Two strictly correlated electrons in a double dot

In continuous three-dimensional space, the density ρ is a sum of normalized Gaussians ∝ exp(−a|r − R|²) with centres R on the z axis: weight 1.25 with a = 1 at z = 0 and weight 0.75 with a = 1 at z = 2. At distance d the two electrons repel with 1/d. V is the least mean repulsion of any plan, a joint distribution of their positions with density ρ.

Bounds on V are rounded outwards (lower ones down, upper ones up). Percentages come from the printed numbers.

Let s be the distance from the z axis. Each electron has ⟨z⟩ = 0.75, a variance of 1.438 in z, and ⟨s²⟩ = 1.000. The mean d² is at most 4(1.438 + 1.000), which would need a fixed centre of mass. As 1/d is falling and convex in d², V ≥ 0.3202, which misses by 8.3% of V (in percentages, the best upper bound below stands for V). Independent electrons would repel by 0.648 (uncertified).

Putting them on opposite sides of the axis keeps ρ and maximizes d² = (z − z′)² + (s + s′)², which leaves a transport problem in the half-plane of (z, s). On a mesh, a plan that pairs cells gives an upper bound. A bilinear Kantorovich potential with u(r) + u(r′) ≤ 1/d everywhere gives V ≥ ∫ρu. Both allow for the curvature of 1/d, at most 2/d³, inside the cells, and for the density beyond the mesh.
cells | V ≥ | V ≤ | gap/V | time
18×6 | 0.310 | 0.354 | 13% | 0.2 s
30×10 | 0.3402 | 0.3507 | 3.0% | 0.4 s
48×16 | 0.34679 | 0.34960 | 0.80% | 2 s
72×24 | 0.34821 | 0.34925 | 0.30% | 14 s
108×36 | 0.34867 | 0.34909 | 0.12% | 130 s

Moving the dots, with their shapes fixed (72×24 cells):
centres | V ≥ | V ≤
0, 0.5 | 0.4345 | 0.4362
0, 1 | 0.4120 | 0.4135
0, 3 | 0.2902 | 0.2911

The rest is uncertified, from the finest mesh. For an electron at a given z, the table has the density per unit length, the mean number to its left, its partner's mean position and distance, u on and off the axis, and half the Hartree potential on the axis, which an independent partner would give. Only the potentials' slopes are comparable.
z | per length | number to the left | partner's z | distance | u, s = 0 | u, s = 0.9 | ½v_H
−1 | 0.26 | 0.10 | 1.4 | 2.8 | 0.154 | 0.126 | 0.65
−0.5 | 0.55 | 0.30 | 1.8 | 2.9 | 0.211 | 0.178 | 0.80
0 | 0.71 | 0.63 | 1.9 | 2.9 | 0.265 | 0.224 | 0.89
0.5 | 0.59 | 0.96 | 1.4 | 2.9 | 0.313 | 0.251 | 0.89
1 | 0.42 | 1.21 | −0.5 | 2.7 | 0.298 | 0.232 | 0.84
1.5 | 0.40 | 1.41 | −0.5 | 2.8 | 0.238 | 0.192 | 0.79
2 | 0.44 | 1.62 | −0.3 | 2.9 | 0.179 | 0.145 | 0.73
2.5 | 0.33 | 1.82 | −0.1 | 3.0 | 0.122 | 0.096 | 0.64
3 | 0.16 | 1.94 | 0.2 | 3.1 | 0.068 | 0.048 | 0.52

The plan has a correlation coefficient of −0.63 along the axis and −0.80 across it. Its mean d² is 8.296, against the limit of 9.75, and d has mean 2.875 and spread 0.17. With 1.21 electrons below z = 1, both lie on one side of it with probability 0.21; the least possible is 0.21, and independence gives 0.52.